Zero-energy scattering off a soft barrier

(a) In three dimensions H = −∇² + V (ħ²/2m = 1), with V = 100r for r < 1 and V = 0 beyond. The regular zero-energy solution with ℓ = 1 has the radial part r(1 − a/r³) outside. Enclose a.
(b) The regular zero-energy solution with ℓ = 2 has the radial part r²(1 − a/r⁵) outside. The rest is as in (a).

Bounds are rounded outwards (lower ones down, upper ones up). Gaps and percentages come from the rounded numbers as printed.

(a) Write that part as rf. Then f + Kf = 1, where K takes each rⁿ in Vf to ((n + 5)/3 − rⁿ⁺²)/((n + 2)(n + 5)). K is positive for the product (f, g) = (1/3)∫Vfg r⁴dr, and a = (1, (1 + K)⁻¹1). The Born terms are mₖ = (1, Kᵏ1).

m₀ = (1, 1) = 50/9. As K ≥ 0, a ≤ 50/9 < 5.556.

K1 = 100/9 − 50r³/9, so m₁ = (1, K1) = 5000/81 − 5000/243 = 10000/243. Schwinger's a ≥ 2(1, g) − (g, (1 + K)g) with constant g gives a ≥ m₀²/(m₀ + m₁) = (50/9)²/(11350/243) = 150/227 > 0.660.

m₂ = (K1, K1) = 500000/729 − 1000000/2187 + 62500/729 = 687500/2187. The same step on m₀ − a = (1, K(1 + K)⁻¹1) gives a ≤ m₀ − m₁²/(m₁ + m₂) = 50/9 − (10000/243)²/(777500/2187) = 6650/8397 < 0.792.

So 0.660 ≤ a ≤ 0.792, a gap of 18% of a itself. Numerically (uncertified) a ≈ 0.7235. On the same scale the lower bound misses it by 8.8%, and the upper bounds 5.556 and 0.792 by 668% and 9.5%. The partial sums of the Born series Σ(−1)ᵏmₖ are 5.56, −35.6 and 279, and it diverges, since its terms have begun to grow.

(b) Write that part as r²f. Then f + Kf = 1, where K takes each rⁿ in Vf to ((n + 7)/5 − rⁿ⁺²)/((n + 2)(n + 7)). K is positive for the product (f, g) = (1/5)∫Vfg r⁶dr, and a = (1, (1 + K)⁻¹1).

m₀ = (1, 1) = 5/2. As K ≥ 0, a ≤ 5/2 = 2.5.

K1 = 20/3 − 25r³/6, so m₁ = (1, K1) = 50/3 − 250/33 = 100/11. Schwinger's a ≥ 2(1, g) − (g, (1 + K)g) with constant g gives a ≥ m₀²/(m₀ + m₁) = (5/2)²/(255/22) = 55/102 > 0.53921.

m₂ = (K1, K1) = 1000/9 − 10000/99 + 3125/126 = 5375/154. The same step on m₀ − a = (1, K(1 + K)⁻¹1) gives a ≤ m₀ − m₁²/(m₁ + m₂) = 5/2 − (100/11)²/(6775/154) = 3705/5962 < 0.62144.

K²1 = 275/9 − 250r³/9 + 625r⁶/99, so m₃ = (K1, K²1) = 13750/27 − 6250/11 + 156250/693 − 156250/5049 = 177500/1309. With g spanned by 1 and K1, the matrix of 1 + K is M = [[255/22, 6775/154], [6775/154, 446375/2618]], and b = (m₀, m₁) gives a ≥ b·M⁻¹b = 55/102 + (−3125/7854)²/(96875/27489) = 13545/23188 > 0.58413.

m₄ = (K²1, K²1) = 378125/162 − 250000/81 + 312500/189 − 6250000/15147 + 390625/9801 = 15215625/28798. Now the matrix of K + K² is M = [[6775/154, 446375/2618], [446375/2618, 19120625/28798]], and b = (m₁, m₂) gives a ≤ m₀ − b·M⁻¹b = 5/2 − [5600/2981 + (−234375/709478)²/(209218750/66336193)] < 0.58684.

So 0.58413 ≤ a ≤ 0.58684, a gap of 0.46% of a itself. Numerically (uncertified) a ≈ 0.586187. On the same scale the lower bounds 0.53921 and 0.58413 miss it by 8.0% and 0.35%, and the upper bounds 2.50000, 0.62144 and 0.58684 by 326%, 6.0% and 0.11%. The partial sums of the Born series Σ(−1)ᵏmₖ are 2.50, −6.59, 28.3, −107 and 421, and it diverges, since its terms have begun to grow.